Two qubits with ZZ coupling, and one mode with anisotropic coupling

With Pauli matrices X, Y, Z and an untruncated oscillator a, in units of a's quantum,
H = 1.5(Z₁ + Z₂) + 0.5Z₁Z₂ + a†a + [(0.5(X₁ − X₂) − 0.25i(Y₁ − Y₂))a† + h.c.].
Bound the ground energy E from below, by sums of squares and by constraints on the ground state's moments.

Bounds are rounded outwards (lower ones down, upper ones up). Gaps and percentages come from the printed numbers.

H is real and commutes with Z₁Z₂(−1)^(a†a) and the relabelling (2 → 1, 1 → 2, a → −a). A Ritz state with up to 8 quanta gives E ≤ −2.57446794, which is S ≈ 0.0745 below the uncoupled level at −2.500. Dropping the square A†A with A = 0.5(X₁ − X₂) − 0.25i(Y₁ − Y₂) + a leaves −0.625 + 1.25(Z₁ + Z₂) + 0.5(X₁X₂ + Z₁Z₂) + 0.125Y₁Y₂, so E ≥ −2.6530, a gap of 1.1 S.

Any other squares A†A may be dropped too, if what remains acts on the qubits alone. Letting A combine a, a† and qubit operators of the same symmetry gives −2.5772, closing 97% of that gap. Further terms in A, the best pair first, with the runners-up in brackets:
X₁X₂a and X₁X₂a†: −2.57491, 99% closed (in their place, the pair with Z₁Z₂a would reach about −2.57512 and that with Y₁Y₂a −2.57528).

Pruned and rounded, such a certificate is H = R + Σ Qᵢⱼvᵢ†vⱼ, with Q positive semidefinite and given by its lower triangle:
v = (X₁ − X₂, i(Y₁ − Y₂), a, a†),
Q = [0.3; −0.246, 0.211; 0.441, −0.313, 0.963; 0.059, −0.063, 0, 0.037].
Expanding reproduces H's terms with oscillators, here up to adjoints and relabelling:
X₁a: 0.441 + 0.059 = 0.5
iY₁a: 0.313 − 0.063 = 0.25
a†a: 0.963 + 0.037 = 1
What remains is R = −1.059 + 1.008(Z₁ + Z₂) + 0.6X₁X₂ + 0.422Y₁Y₂ + 0.5Z₁Z₂, whose lowest eigenvalue gives E ≥ −2.583. This short version closes 89% of the first gap.

Allowing every A that is linear in the oscillator is the same as minimizing ⟨H⟩ over moments of degree 2 with all ⟨A†A⟩ ≥ 0, and gives −2.5744706. An eigenstate also has ⟨[H, O]⟩ = 0.
A ground state has ⟨O†[H, O]⟩ ≥ 0 as well, since O cannot lower its energy. One case limits the fourth moment:
O = a²: ⟨X₁a†²a − X₂a†²a − 0.5i(Y₁a†²a − Y₂a†²a) + 2a†²a²⟩ ≤ 0.

In the table O runs over the products whose commutator fits the degree, and ⟨Oᵢ†[H, Oⱼ]⟩ is a positive matrix. A row keeps the bound from a subset of its constraints if that came out higher.
constraints | moments | lower bound | gap/S | time
degree 2: squares | 19 | −2.5744706 | 3.6e-5 | 10 ms
and [H, O] | 19 | −2.5744704 | 3.3e-5 | 20 ms
and O†[H, O] | 19 | −2.5744704* | 3.3e-5 | 40 ms
degree 4: squares alone | 44 | −2.5744706 | 3.6e-5 | 20 ms
and O†[H, O] for O = a² | 44 | −2.57446805 | 1.5e-6 | 30 ms
and [H, O] | 44 | −2.57446801 | 9.4e-7 | 30 ms
and O†[H, O] | 44 | −2.57446801* | 9.4e-7 | 0.1 s
*Proved, but the solver was too inaccurate to tell whether these constraints give more.
Squares of degree 4 alone gain nothing, as their quartic terms cannot cancel. The solver's residuals are bounded with the ground state's ‖aᵏψ‖ ≤ 1.5ᵏ, which follows from taking those powers for O. Maximizing ⟨H⟩ under the last row's constraints gives E ≤ −2.5744673 with no trial state.

With ⟨H⟩ held below the Ritz bound, the sixth row encloses these moments of the equal mixture of ground states:
moment | first row's optimum (uncertified) | proved
⟨Z₁⟩ | −0.954 | [−0.9542, −0.9541]
⟨Z₁Z₂⟩ | 0.915 | [0.9149, 0.9150]
⟨X₁a⟩ | −0.189 | [−0.1887, −0.1886]
⟨iY₁a⟩ | 0.111 | [0.1108, 0.1109]
⟨a²⟩ | 0.244 | [0.2440, 0.2441]
⟨a†a⟩ | 0.097 | [0.0967, 0.0968]